Testing a 2-RDM bound against second-order perturbation theory: 6 electrons in 6 orbitals of the cation C[CH+]F

The cation C₂H₄F⁺ (SMILES C[CH+]F, with its heavy atoms numbered from the left). Bond lengths in Å: C1–C2 1.41; C1–H4 1.11. We keep 6 electrons in 6 localized RHF/def2-SVP orbitals, and freeze the other 18. Filled in the mean field: 1 = sp(F), 2 = σ(C1–C2), 3 = σ(C1–H4). Empty: 4 = p(C2), 5 = σ*(C1–H4), 6 = σ*(C1–C2).

H = Σ h_pq E_pq + ½ Σ (pq|rs)(E_pq E_rs − δ_qr E_ps), where E_pq = a_p†a_q + b_p†b_q, and a and b annihilate up and down electrons. Our bounds are for this finite model, defined by these rounded integrals, with h_pq = h_qp, (pq|rs) = (qp|rs) = (rs|pq) and all others zero. Repulsion integrals under 8 were replaced by their mean field. All energies are in millihartree.
h11 = −3395, h22 = −3322, h33 = −2775, h44 = −2467, h55 = −1895, h66 = −2156, h12 = 10, h13 = 4, h23 = −133, h25 = −46, h26 = −33, h34 = 9, h35 = −218, h36 = −87, h45 = 35, h46 = −20, h56 = −24
(11|11) = 1017, (11|22) = 273, (11|33) = 182, (11|44) = 379, (11|55) = 175, (11|66) = 272, (22|22) = 768, (22|33) = 426, (22|44) = 512, (22|55) = 408, (22|66) = 668, (33|33) = 657, (33|44) = 310, (33|55) = 613, (33|66) = 445, (44|44) = 571, (44|55) = 288, (44|66) = 484, (55|55) = 629, (55|66) = 433, (66|66) = 645
(14|14) = 21, (23|23) = 22, (24|24) = 36, (25|25) = 16, (26|26) = 147, (34|34) = 28, (35|35) = 146, (36|36) = 22, (45|45) = 8, (46|46) = 32, (56|56) = 22
(11|12) = 9, (11|16) = −15, (11|26) = −40, (11|34) = −25, (11|35) = 21, (11|36) = 8, (22|12) = −8, (22|16) = 8, (22|26) = −26, (22|34) = −21, (22|35) = 97, (22|36) = 32, (22|45) = 17, (33|23) = 29, (33|25) = 23, (33|26) = 76, (33|34) = 71, (33|36) = 15, (33|45) = 10, (33|46) = 10, (33|56) = 14, (44|26) = −101, (44|34) = −51, (44|35) = 42, (44|36) = 21, (55|23) = 19, (55|25) = 17, (55|26) = 87, (55|34) = 68, (55|35) = −22, (55|56) = 8, (66|35) = 106, (66|36) = 22, (66|45) = 24
(23|24) = −14, (23|25) = 17, (23|26) = 10, (23|36) = 13, (23|46) = 16, (23|56) = 15, (24|46) = −30, (25|36) = 13, (25|46) = 9, (25|56) = 16, (26|34) = 40, (26|35) = 36, (26|45) = 13, (35|45) = 30, (36|56) = 18

To see why a bound on the energy E of the lowest singlet is loose, we weaken the correlation. Let F = Σ ε_p n_p, where ε is the diagonal of the Fock matrix, and replace H by F + λ(H − F). Does the bound get the energy right to second order in λ, and which conditions make it do so? The variational 2-RDM (two-electron reduced density matrix) lower bound, or bootstrap, is a semidefinite program. Its unknowns are the one- and two-body moments (expectation values), and it minimizes ⟨H⟩ under conditions that the true state meets. The moments that it finds, the minimizer, need not be those of any state. They can be taken real, and averaged over spin rotations. We start with the sum rules ⟨N⟩ = 6, ⟨E_pq N⟩ = 6⟨E_pq⟩ and ⟨S²⟩ = 0, and with ⟨O†O⟩ ≥ 0 for every O that removes two electrons (the P condition), adds two (Q) or moves one (G). At each step we try further conditions, shortlist them by their results, and from that list keep the cheapest that gains at least three quarters as much as the best, as λ → 0 when we aim at weak coupling and otherwise at λ = 1. But if we aim at weak coupling and some get the second order right, we keep the cheapest of those.

For orbital 1, say, α1 = a1†a1, β1 = b1†b1, α1′ = 1 − α1, n1 = E11, m1 = 2 − n1, S1 is its spin, and z1, s1 and d1 project on zero, single and double occupation. A configuration lists the number of electrons in each orbital. The upper bound comes from a trial state, here the lowest singlet eigenvector, at −13091.185. Its main configurations, with their weights rounded down, are 222000 98.3%, 220020 0.75%, 202002 0.38%, 211101 0.20%, 211011 0.06%, 202200 0.05%. Numbers are computed in floating point unless they are called proved. Proved bounds are rounded outwards. Unproved energies and gains can be off by 1 in their last digit, as we round them so that they add up. Working uses the printed numbers, an expectation value given without working uses the unrounded moments, and a 0 may be a small number rounded.

The ε_p = h_pp + Σ_i [2(pp|ii) − (pi|pi)], summed over filled i, are −1468, −1178, −924, −150, 335 and 445. The mean-field determinant has ⟨H⟩ = −13062.
Second-order perturbation theory lowers the energy by λ² times the sum over excitations of a squared matrix element divided by the rise in F. That is 146²/2518 ≈ 8.47 for 33→55, 147²/3246 ≈ 6.66 for 22→66, 4·40²/2397 ≈ 2.67 for 23→46, 4(13² − 13·36 + 36²)/2882 ≈ 1.38 for 23→56, 36²/2056 ≈ 0.63 for 22→44, 28²/1548 ≈ 0.51 for 33→44, 22²/2738 ≈ 0.18 for 33→66, 21²/2636 ≈ 0.17 for 11→44 and 0.10 for the rest, which add up to 20.77.

At λ = 1, ½ and ¼, the lowest singlet's energy less the determinant's, divided by λ², is −29.185, −24.118 and −22.287. The gaps that P, Q and G leave, divided by λ², are 1.308, 0.942 and 0.866. Their limit as λ → 0 comes from another semidefinite program, for the first- and second-order changes in the moments, and is 0.823. It isn't zero, so P, Q and G get even the second-order energy wrong.

Step 1. We aim at weak coupling, and look at λ = ¼, with the lowest eigenvector there as the trial state. We show a few of the moments, rounded, in units of 10⁻⁶. We mostly pick ones that differ a lot from the trial state's, or that a test below depends on.
moment | meaning | trial state | minimizer
d4 | p(C2) doubly occupied | 46 | 72
d5 | σ*(C1–H4) doubly occupied | 252 | 270
n4 | electrons in p(C2) | 173 | 186
m2n5 | holes in σ(C1–C2) times electrons in σ*(C1–H4) | 40 | 167
n4n5 | electrons in p(C2) times electrons in σ*(C1–H4) | 0 | 97
S5·S6 | spin correlation of σ*(C1–H4) and σ*(C1–C2) | −13 | −6
E62² | a pair from σ(C1–C2) to σ*(C1–C2) | −24282 | −25107
Against the trial state, the minimizer changes the terms of H that move no electrons by +0.055. Among the others, it saves most on moving a pair from σ(C1–C2) to σ*(C1–C2) (−0.030), then a pair from σ(C1–C2) to p(C2) (−0.022), then a pair from σ(C1–H4) to σ*(C1–H4) (−0.022).
With K = n4 + n5 + n6 electrons excited, ⟨K(K − 1)⟩/⟨K⟩ would be 1 for double excitations alone. It is 1.00 in the trial state and 1.38 in the minimizer, whose excitations come in larger bunches.

To leading order, a double excitation's probability is the square of its amplitude, the moment that moves two electrons from given filled to given empty spin orbitals. So the sum of those squares, divided by half the number of excited electrons, should be at most 1 to that order. It is 0.997 in the trial state and 1.054 in the minimizer, which gets more amplitude than it pays for in excited electrons.

To find the numbered tests, we scan thousands of simple inequalities at the minimizer, and pick a few that it breaks, favouring short ones with a large estimated gain.

(1) An odd number of electrons in σ(C1–H4) leaves a net spin. With Y = m3 − 1 and T = S3 + 2 S4, Y + 2Tz is odd, so its square is at least 1, and averaging over rotations gives 3Y² + 4T² ≥ 3.
⟨Y²⟩ = ⟨1 − m3 + 2 z3⟩ = 1000000 − 662 + 2(295) = 999928
⟨T²⟩ = ⟨¾ s3 + 3 s4 + 4 S3·S4⟩ = ¾(72) + 3(43) + 4(−39) = 27
⟨3Y² + 4T² − 3⟩ = 3(999928) + 4(27) − 3000000 = −108, which is impossible. The trial state gives 1.9.

(2) W = 2 S3·S5 + S5·S6 vanishes unless σ*(C1–H4) has an unpaired electron. If only orbital 3 has one too, W ≥ −3/2, and if only 6 has, W ≥ −¾. If both have, W is ¾ in the quartet and −¾ ± ½√3 in the doublets. So, rounding down, W ≥ −(13/8) s5.
⟨(13/8) s5 + 2 S3·S5 + S5·S6⟩ = (13/8)(13) + 2(−15) + (−6) ≈ −14.9, which is impossible. The trial state gives 1.7.

Erdahl's T1 condition is ⟨O†O + OO†⟩ ≥ 0 for any sum O of products of three annihilators. The three-body terms cancel. T2 is like T1, but for products of a creator followed by two annihilators. T2′ extends T2 by letting each of its two squares add its own single annihilators, on any of the same orbitals, to O. Three sets in braces give the orbitals for each of O's three factors. Doublet or quartet limits O to that spin.
A condition's cost is its number of Lagrange multipliers: one for an equation or inequality, and r(r + 1)/2 for each spin block with r rows, which makes 2034 for P, Q and G.
Several candidates are chosen in advance, with each factor on all the filled or all the empty orbitals. They include two blocks of T2′ that we already expect, together, to get the second order right. To search for good orbitals for another condition, we estimate the gains of many choices at the λ that we look at, solve with up to three of the most promising, and list the best at that λ. Other candidates may just take the orbitals of a numbered test. In all we solve with 15 conditions, and list 12.
condition | cost | gap/λ² at 1 | at ½ | at ¼ | as λ → 0
(1) alone | 1 | 1.308 | 0.933 | 0.850 | 0.802
(2) for every choice of orbitals | 120 | 1.308 | 0.939 | 0.853 | 0.797
T1 on {1,2,3}{4,5,6}{4,5,6} | 423 | 1.019 | 0.612 | 0.526 | 0.477
T2 on {1,2,3}†{4,5,6}{4,5,6} | 423 | 1.308 | 0.942 | 0.866 | 0.823
T1 on {2,3}{4,5,6}{2,3,4,6} | 451 | 0.656 | 0.488 | 0.468 | 0.460
quartet T2 on {2,3,4,5,6}†{2,4,6}{3,4,6} | 465 | 0.646 | 0.311 | 0.245 | 0.211
T2′ on {4,5,6}†{2,3}{5,6} | 673 | 0.889 | 0.539 | 0.471 | 0.440
T2′ on {1,2,3}†{4,5,6}{4,5,6} | 825 | 1.075 | 0.470 | 0.314 | 0.217
T2′ on {4,5,6}†{1,2,3}{1,2,3} | 825 | 0.947 | 0.362 | 0.204 | 0.128
T2′ on {1,2,3}†{4,5,6}{4,5,6} plus T2′ on {4,5,6}†{1,2,3}{1,2,3} | 1650 | 0.862 | 0.306 | 0.135 | 0.000
T2 on {1,2,3}†{1,2,3}{4,5,6} | 1863 | 1.041 | 0.518 | 0.399 | 0.342
doublet T1 | 2485 | 0.206 | 0.092 | 0.092 | 0.104
The cheapest that gets the second order right, to these digits, is T2′ on {1,2,3}†{4,5,6}{4,5,6} plus T2′ on {4,5,6}†{1,2,3}{1,2,3}. We keep T2′ on {1,2,3}†{4,5,6}{4,5,6} plus T2′ on {4,5,6}†{1,2,3}{1,2,3}.

Step 2. We aim at full strength, and look at λ = 1. The unit is now 10⁻⁵.
moment | meaning | trial state | minimizer
m2m3 | holes in σ(C1–C2) times holes in σ(C1–H4) | 312 | 765
m2n4 | holes in σ(C1–C2) times electrons in p(C2) | 459 | 628
m2n6 | holes in σ(C1–C2) times electrons in σ*(C1–C2) | 1831 | 1979
n4n5 | electrons in p(C2) times electrons in σ*(C1–H4) | 18 | 301
E52E63 | electrons from σ(C1–C2) to σ*(C1–H4) and from σ(C1–H4) to σ*(C1–C2) | −444 | −1052
Against the trial state, the minimizer changes the terms of H that move no electrons by +1.66. Among the others, it saves most on moving two electrons from σ(C1–C2) and σ(C1–H4) to σ*(C1–H4) and σ*(C1–C2) (−0.33), then an electron from σ(C1–C2) to σ*(C1–C2) (−0.29), then a pair from σ(C1–C2) to p(C2) (−0.28).
⟨K(K − 1)⟩/⟨K⟩ is 1.29, against 1.00 in the trial state.

(3) This tests the amplitude for moving two electrons from σ(C1–H4) and p(C2) to σ(C1–C2) and σ*(C1–C2) with the T2 operators u = b3†a2a6, v = b6†a4a6 and w = b6†a5a6, writing (u,v) for ⟨u†v + vu†⟩.
(u,u) = ⟨α2β3′α6 + α2′β3α6′⟩ = ⟨½ m2 − ¼ m2m3 − ¼ m2n6 + ¼ m3n6 + ⅓ S2·S3 + ⅓ S2·S6 + ⅓ S3·S6⟩ = ½(1278) − ¼(765) − ¼(1979) + ¼(480) + ⅓(−48) + ⅓(−194) + ⅓(8) = −5, which is already impossible
(v,v) = ⟨α4α6β6′ + α4′α6′β6⟩ = ⟨½ n6 − d6 + ⅔ S4·S6⟩ = ½(1127) − 415 + ⅔(0) = 148.5
(w,w) = ⟨α5α6β6′ + α5′α6′β6⟩ = ⟨½ n6 − d6 + ⅔ S5·S6⟩ = ½(1127) − 415 + ⅔(−35) ≈ 125
(u,v) = ⟨−a2†b6†b3a4⟩ = ⟨−⅙ E23E64 − ⅓ E63E24⟩ = −⅙(−205) − ⅓(−168) ≈ 90
(u,w) = ⟨−a2†b6†b3a5⟩ = ⟨−⅙ E23E65 − ⅓ E63E25⟩ = −⅙(−86) − ⅓(−71) = 38
(v,w) = ⟨a5†a4α6 − a5†a4β6⟩ = ⟨−⅙ E54n6 − ⅓ E64E56⟩ = −⅙(29) − ⅓(96) ≈ −37
For O = 2u − v − w, (O,O) = 4(−5) + 148.5 + 125 − 4(90) − 4(38) + 2(−37) = −332.5, which is impossible. The trial state gives 163. Mixing in 332.5/495.5 ≈ 67% of the trial state would repair it, so alone it can close at most that much of the gap.

(4) An odd number of electrons in σ(C1–C2), p(C2) and σ*(C1–C2) leaves a net spin. With Y = m2 − n4 − n6 + 1 and T = S2 − S4 + S6, Y + 2Tz is odd, so 3Y² + 4T² ≥ 3.
⟨Y²⟩ = ⟨1 + 3 m2 − n4 − n6 + 2 z2 + 2 d4 + 2 d6 − 2 m2n4 − 2 m2n6 + 2 n4n6⟩ = 100000 + 3(1278) − 600 − 1127 + 2(491) + 2(162) + 2(415) − 2(628) − 2(1979) + 2(297) = 99623
⟨T²⟩ = ⟨¾ s2 + ¾ s4 + ¾ s6 − 2 S2·S4 + 2 S2·S6 − 2 S4·S6⟩ = ¾(297) + ¾(276) + ¾(296) − 2(12) + 2(−194) − 2(0) ≈ 240
⟨3Y² + 4T² − 3⟩ = 3(99623) + 4(240) − 300000 = −171, which is impossible. The trial state gives 322.

Braces limit O to some orbitals. We can ask that a few orbitals have a positive reduced density matrix, with only the electron numbers and spins that the other orbitals can complete. Its higher moments are new unknowns, shared with any other condition on those orbitals.
We solve with 12 conditions, and list 7.
condition | cost | gap/λ² at 1 | at ½ | at ¼ | as λ → 0
(3) alone | 1 | 0.800 | 0.283 | 0.126 | 0.000
(4) for every choice of orbitals | 60 | 0.858 | 0.298 | 0.131 | 0.000
T2′ on {3,4,5} | 606 | 0.778 | 0.271 | 0.120 | 0.000
density matrix of {2,3,5,6} | 860 | 0.245 | 0.072 | 0.028 | 0.000
T1 on {2,3,4,5,6} | 875 | 0.217 | 0.082 | 0.041 | 0.000
T2 on {4,5,6}†{1,2,3}{4,5,6} | 1863 | 0.610 | 0.198 | 0.083 | 0.000
T2 on {1,2,3}†{1,2,3}{4,5,6} | 1863 | 0.762 | 0.261 | 0.116 | 0.000
We keep the density matrix of {2,3,5,6}.

Step 3. We aim at full strength, and look at λ = 1.
moment | meaning | trial state | minimizer
z1 | sp(F) empty | 6 | 12
m1m3 | holes in sp(F) times holes in σ(C1–H4) | 0 | 50
m1n5 | holes in sp(F) times electrons in σ*(C1–H4) | 0 | 54
E41² | a pair from sp(F) to p(C2) | −1526 | −2192
E61m2 | an electron from sp(F) to σ*(C1–C2), times holes in σ(C1–C2) | 2 | 105
Against the trial state, the minimizer changes the terms of H that move no electrons by +0.597. Among the others, it saves most on moving a pair from sp(F) to p(C2) (−0.140), then a pair from σ(C1–C2) to σ*(C1–C2) (−0.136), then an electron from σ(C1–H4) to p(C2) (−0.135).

(5) This tests the amplitude for moving an electron from sp(F) to σ*(C1–C2) with the T2 operators u = b1†a1a2 and v = b1†a2a6.
(u,u) = ⟨α1β1′α2 + α1′β1α2′⟩ = ⟨½ m1 − z1 + ⅔ S1·S2⟩ = ½(28) − 12 + ⅔(−2) ≈ 0.7
(v,v) = ⟨β1′α2α6 + β1α2′α6′⟩ = ⟨½ m2 − ¼ m1m2 + ¼ m1n6 − ¼ m2n6 + ⅓ S1·S2 + ⅓ S1·S6 + ⅓ S2·S6⟩ = ½(1214) − ¼(50) + ¼(43) − ¼(1867) + ⅓(−2) + ⅓(−1) + ⅓(−190) ≈ 74
(u,v) = ⟨−a6†a1β1′ + a6†a1α2′⟩ = ⟨−½ E61m1 + ⅙ E61m2 + ⅙ E62E21⟩ = −½(0) + ⅙(105) + ⅙(9) = 19
For O = 5u − v, (O,O) = 25(0.7) + 74 − 10(19) = −98.5, which is impossible. The trial state gives 71.

(6) This tests the amplitude for moving a pair from σ(C1–H4) to σ*(C1–H4) with the T1 operators u = a1a5b5, v = a1a5b6 and w = a1a3b3.
(u,u) = ⟨α1α5β5 + α1′α5′β5′⟩ = ⟨½ m1 + d5 − ½ m1n5⟩ = 758
(v,v) = ⟨α1α5β6 + α1′α5′β6′⟩ = ⟨½ m1 − ¼ m1n5 − ¼ m1n6 + ¼ n5n6 + ⅓ S1·S5 − ⅓ S1·S6 − ⅓ S5·S6⟩ = 28
(w,w) = ⟨α1α3β3 + α1′α3′β3′⟩ = ⟨1 − ½ m1 − m3 + z3 + ½ m1m3⟩ = 98837
(u,v) = ⟨−b6†b5α1′ + b6†b5α5⟩ = ⟨½ n5E65 − ⅓ E65m1 + ⅙ E61E15⟩ = −15
(u,w) = ⟨a5†b5†b3a3⟩ = ⟨½ E53²⟩ = −8692
(v,w) = ⟨a5†b6†b3a3⟩ = ⟨½ E53E63⟩ = 45
For O = 11u + 4v + w, (O,O) = 121(758) + 16(28) + 98837 + 88(−15) + 22(−8692) + 8(45) = −1181, which is impossible. The trial state gives 1285. So alone it can close at most 1181/2466 ≈ 48% of the gap.

We solve with 11 conditions, and list 7.
condition | cost | gap/λ² at 1 | at ½ | at ¼ | as λ → 0
(6) alone | 1 | 0.235 | 0.072 | 0.028 | 0.000
(5) with any coefficients | 3 | 0.243 | 0.072 | 0.028 | 0.000
T1 on {1,2,3}{4,5,6}{4,5,6} | 423 | 0.242 | 0.067 | 0.026 | 0.000
T1 on {2,3,4,5,6} | 875 | 0.124 | 0.037 | 0.014 | 0.000
T2′ on {2,3,4,5}†{3,5}{2,3,4} | 1588 | 0.208 | 0.057 | 0.021 | 0.000
density matrices of {1,2,4,6} and {2,3,4,5} | 1720 | 0.103 | 0.017 | 0.004 | 0.000
T2 on {4,5,6}†{1,2,3}{4,5,6} | 1863 | 0.236 | 0.069 | 0.026 | 0.000
We keep T1 on {2,3,4,5,6}.

At λ = 1 the gap is now 0.124, and the error in the second-order energy has gone from 0.823 to 0.000. Leaving out each addition in turn would lose 0.003, 0.093 and 0.121 at λ = 1. For comparison, P, Q and G would leave 0.206 with all of T1 at a cost of 2695, or 0.009 with all of T2′ at a cost of 30201.

For the conditions that we kept, the Lagrange multipliers write H as a constant plus terms with nonnegative expectation values (a sum-of-squares certificate, too long to print). Rounding them and the trial state, checking in exact arithmetic and rounding the result outwards proves −13091.310 ≤ E ≤ −13091.185.
Evaluating the certificate in the trial state shows where the remaining gap is, rounded so as to add up: 0.004 in P, 0.011 in Q, 0.061 in G, 0.004 in T2′ on {1,2,3}†{4,5,6}{4,5,6} plus T2′ on {4,5,6}†{1,2,3}{1,2,3}, 0.003 in the density matrix of {2,3,5,6} and 0.041 in T1 on {2,3,4,5,6}.